Temple and Schur bounds for Cu₃Ni₂ as a 5-site fragment of the triangular lattice

Sites 1, 3, 4 are Cu²⁺ (s = 1/2); sites 2, 5 are Ni²⁺ (s = 1). H = Σ J Sᵢ·Sⱼ over 5 bonds (model values, cm⁻¹):
J = 60 on 4–5
J = 40 on 1–3
J = 20 on 1–4, 3–4
J = 10 on 2–5
Bound E(S), the lowest energy of total spin S, and find the ground state's spin.

Bounds are rounded outwards (lower ones down, upper ones up), and the squared elements w and the terms of Schur's sum are rounded up. Errors and differences come from the printed numbers.

With S(…) summing spins, H is H₀ = 40 S₁·S₃ + 60 S₄·S₅ + 10 S₂·S(4,5) plus V = 20 S₁·S₄ − 10 S₂·S₄ + 20 S₃·S₄. If S(1,3), S(4,5) and S(2,4,5) have spins a, b and c, H₀ has Kambe's levels ε = 20 a(a+1) + 25 b(b+1) + 5 c(c+1) − 122.5. Piece by piece,
  20 S₄·S(1,3) ≥ −20×(1/2)×(1 + 1) = −20
  −10 S₂·S₄ ≥ −10×1×(1/2) = −5
So V ≥ −20 − 5 = −25.

By Weyl, a sector's nth level is at least its nth ε − 25; ρ is this bound for n = 2. Its first Kambe state has ⟨H⟩ = η ≥ E, where each bond of V adds J × projection factors × the dot product of the groups it joins. V's squared elements w to other states follow from 6j symbols, and only nonzero ones are listed. Temple gives E ≥ η − Σw/(ρ − η) if η < ρ. The Schur complement gives E ≥ L if L < ρ and Σ w/(ε − 25 − L) ≤ η − L.

S = 1/2, 6 multiplets: (a, b, c) = (0, 1/2, 1/2) at ε = −100, (1, 1/2, 1/2) at −60, (1, 1/2, 3/2) at −45, (0, 3/2, 1/2) at −25, …
  η = −100 + 0 − 10×(−1/3)×(−1) + 0 = −310/3, between −103.33334 and −103.33333, and ρ = −85.
  To (0, 3/2, 1/2) at −25: w = 10²×2/9 < 22.223
  Temple: E ≥ −103.33334 − 22.223/18.33333 ≥ −104.546.
  Schur: L = −103.747 works, as 22.223/53.747 ≤ 0.41348 ≤ 0.41366.

S = 3/2, 7 multiplets: (a, b, c) = (0, 1/2, 3/2) at ε = −85, (1, 1/2, 1/2) at −60, (1, 1/2, 3/2) at −45, (0, 3/2, 3/2) at −10, …
  η = −85 + 0 − 10×(−1/3)×(1/2) + 0 = −250/3, between −83.3334 and −83.3333, and ρ = −85.
  To (0, 3/2, 3/2) at −10: w = 10²×5/9 < 55.56
  Temple fails, as η ≥ ρ.
  Schur: L = −85.001 works, as 55.56/50.001 ≤ 1.1112 ≤ 1.6676. Only L < ρ stops L from rising, although V doesn't couple the first state to the second.

Diagonalization certifies −103.58899 ≤ E(1/2) ≤ −103.58898. Errors from that upper end, relative to η − E ≈ −103.33333 + 103.58898 = 0.25565, with Schur and Ritz keeping the lowest Kambe states exactly:
  Weyl: ≥ −125 (8375%)
  Temple: ≥ −104.546 (374%)
  1 to 3 states: ≥ −103.747 (62%), ≤ −103.33333 (100%)
  5 states: ≥ −103.58899 (<0.01%), ≤ −103.58898 (<0.01%)
Second-order perturbation theory, −103.33333 − 22.223/75 ≈ −103.630, is too low by 16% of η − E.

For other spins Weyl gives E(5/2) ≥ −70 from (1, 1/2, 3/2), E(7/2) ≥ 30 from (1, 3/2, 5/2). So S = 1/2 is lowest, by between −85.001 + 103.58898 = 18.58798 and −83.3333 + 103.58899 = 20.25569 cm⁻¹.